Ground-state phase diagram of the hard-core lattice gas on the checkerboard lattice

The infinite checkerboard lattice consists of the integer points (x, y) with x + y odd, with metric R² = x² + y². Only symmetries that also keep the grid of points with x and y both even count. Each site has an occupation n = 0 or 1, and H = Σ V nᵢnⱼ − Σ μ nᵢ, counting each pair once, with couplings labelled by symmetry class. No two particles may form a pair of class 1, 2, 2′ or 3.

class | R² | example | pairs per site
1 | 2 | (1,0) to (0,1) | 2
2 | 4 | (−1,0) to (1,0) | 1
2′ | 4 | (0,1) to (2,1) | 1
3 | 8 | (−1,0) to (1,2) | 2
4 | 10 | (3,0) to (0,1) | 4
5 | 16 | (−3,0) to (1,0) | 1
6 | 18 | (3,0) to (0,3) | 2

Bound the ground-state energy per site, E₀, for all real V₄, V₅, V₆ and μ.

With spatial averages θ = ⟨n⟩ and P = ⟨nᵢnⱼ⟩, the energy per site is E = −μθ + 4V₄P₄ + V₅P₅ + 2V₆P₆. An inequality that holds in every state of a small cluster can be averaged over all the cluster's symmetry images. That makes it a linear constraint on these moments in any configuration, periodic or not. Below, a, b, c, … are the values on a cluster's sites, in order, and brackets give the classes of their pairs.

On the 4-site cluster a (−3,0), b (1,0), c (0,1), d (0,3) [bc, cd excluded; ac, bd in class 4; ab in 5; ad in 6], the integer N = b+c+d−a has ⟨N⟩ = 2θ and ⟨N²⟩ = 4θ − 2P₅ − 2P₆, so N(N−1) ≥ 0 gives L₁ = θ − P₅ − P₆ ≥ 0.
On the 4-site cluster a (0,−1), b (−3,0), c (1,0), d (0,1) [ac, ad, cd excluded; ab, bd in 4; bc in 5], N = a−b+c+d has ⟨N⟩ = 2θ and ⟨N²⟩ = 4θ − 4P₄ − 2P₅, so N(N−1) ≥ 0 gives L₂ = θ − 2P₄ − P₅ ≥ 0.
On a (1,0), b (3,0), c (3,2), d (0,3) [ab, ac, bc excluded; ad, cd in 4; bd in 6], N = a+b+c−d has ⟨N⟩ = 2θ and ⟨N²⟩ = 4θ − 4P₄ − 2P₆, so N(N−1) ≥ 0 gives L₃ = θ − 2P₄ − P₆ ≥ 0.
On a (0,−1), b (2,−1), c (−1,0), d (1,0), e (0,1), f (2,1), g (−1,2), k (1,2) [ab, ac, ad, ae, af, bd, be, bf, cd, ce, cg, ck, de, df, dg, dk, ef, eg, ek, fk, gk excluded; ag, ak, bc, bk, cf, fg in 4; bg in 6], N = a+b+c+d+e+f+g+k has ⟨N⟩ = 8θ and ⟨N²⟩ = 8θ + 12P₄ + 2P₆, so (N−1)(N−2) ≥ 0 gives L₄ = 1 − 8θ + 6P₄ + P₆ ≥ 0.
On a (0,−1), b (2,−1), c (−1,0), d (1,0), e (3,0), f (0,1), g (2,1), k (1,2) [ab, ac, ad, af, ag, bd, be, bf, bg, cd, cf, ck, de, df, dg, dk, eg, ek, fg, fk, gk excluded; ae, ak, bc, bk, cg, ef in 4; ce in 5], N = a+b+c+d+e+f+g+k has ⟨N⟩ = 8θ and ⟨N²⟩ = 8θ + 12P₄ + 2P₅, so (N−1)(N−2) ≥ 0 gives L₅ = 1 − 8θ + 6P₄ + P₅ ≥ 0.
On a (1,−2), b (−2,−1), c (0,−1), d (2,−1), e (−1,0), f (1,0), g (3,0), k (−2,1), l (0,1), m (2,1), o (1,2), add these lines, whose means follow the arrows:
  −(a + o) − 2(c + d + e + f + g + l + m) → −16θ
  2(am + cg + de + do + em + gl) + ab + al + co + ko → 16P₄
  2eg → 2P₅
  −(ak + bo) → −2P₆
Over 40 allowed states the least sum is −2, so L₆ = 1 − 8θ + 8P₄ + P₅ − P₆ ≥ 0.
On a (−1,−2), b (1,−2), c (3,−2), d (0,−1), e (2,−1), f (−1,0), g (1,0), k (3,0), l (0,1), m (2,1), o (−1,2), p (1,2), r (3,2), add:
  a + c + o + r − 4(b + d + e + f + g + k + l + m + p) → −32θ
  4(bl + bm + dk + dp + ef + ep + fm + kl) + ae + al + cd + cm + do + er + lr + mo → 40P₄
  4fk − 2(ac + or) → 0, in class 5
  −(am + cl + dr + eo) → −4P₆
  4bp − 2(ao + cr) → 0, in a further class 5′, with R² = 16
Over 83 allowed states the least sum is −4, so L₇ = 1 − 8θ + 10P₄ − P₆ ≥ 0.

These, with the obvious P₄ ≥ 0, P₅ ≥ 0 and P₆ ≥ 0, enclose a polytope with 7 vertices. As E is linear, its least value at a vertex bounds E₀ from below.

vertex | k with Lₖ = 0 | θ | P₄ | P₅ | P₆ | E
I | 1, 2, 3 | 0 | 0 | 0 | 0 | 0
II | 1, 2, 4, 7 | 1/8 | 0 | 1/8 | 0 | (V₅ − μ)/8
III | 4, 5, 6, 7 | 1/8 | 0 | 0 | 0 | −μ/8
IV | 2, 3, 4, 5 | 1/5 | 1/10 | 0 | 0 | (2V₄ − μ)/5
V | 1, 2, 3, 4, 5, 6, 7 | 1/6 | 1/24 | 1/12 | 1/12 | (2V₄ + V₅ + 2V₆ − 2μ)/12
VI | 1, 3, 6, 7 | 1/9 | 0 | 0 | 1/9 | (2V₆ − μ)/9
VII | 3, 5, 6 | 2/13 | 1/26 | 0 | 1/13 | (2V₄ + 2V₆ − 2μ)/13

Periodic structures realize these:
I: the empty lattice.
II: particles only at (1,0), with periods (4,0), (0,4) (8-site 2×2 cell).
III: particles only where 2x + y ≡ 1 mod 8 (8-site cell).
IV: particles only where 2x − y ≡ 0 mod 5 (10-site √5×√5 cell).
V: particles only where 3x − y ≡ 1 mod 12 (12-site cell).
VI: particles only at (0,1), (3,4), with periods (6,0), (0,6) (18-site 3×3 cell).
VII: particles only where 3x + 2y ≡ 0, 3, 11, 14 mod 26 (26-site √13×√13 cell).

As all 7 are realized, the bound is always exact. A realized vertex is a ground state wherever no adjacent vertex (in brackets) is lower, for example:
V: 2μ ≥ 2V₄ + V₅ + 2V₆ (I), V₅ + μ ≥ 4V₄ + 4V₆ (II), μ ≥ 4V₄ + 2V₅ + 4V₆ (III), 14V₄ ≥ 5V₅ + 10V₆ + 2μ (IV), 2V₆ + 2μ ≥ 6V₄ + 3V₅ (VI), 2μ ≥ 2V₄ + 13V₅ + 2V₆ (VII).
VI: μ ≥ 2V₆ (I), 9V₅ ≥ 16V₆ + μ (II), 16V₆ + μ ≤ 0 (III), 6V₄ + 3V₅ ≥ 2V₆ + 2μ (V), 18V₄ ≥ 8V₆ + 5μ (VII).
VII: 3μ ≥ 16V₄ + 16V₆ (III), 16V₄ ≥ 10V₆ + 3μ (IV), 2V₄ + 13V₅ + 2V₆ ≥ 2μ (V), 8V₆ + 5μ ≥ 18V₄ (VI).

The last table starts from the box in which each moment has its own range, and admits the Lₖ by cluster size. It counts the region's vertices and those that a structure realizes. The searches whose results were kept took 0.2 s, with candidate clusters and inequalities already listed.

inequalities | vertices | realized | relative volume
none | 16 | 1 | 73400
up to 4 sites | 6 | 1 | 2290
up to 8 sites | 7 | 5 | 1.06
up to 11 sites | 8 | 7 | 1.02
up to 13 sites | 7 | 7 | 1.00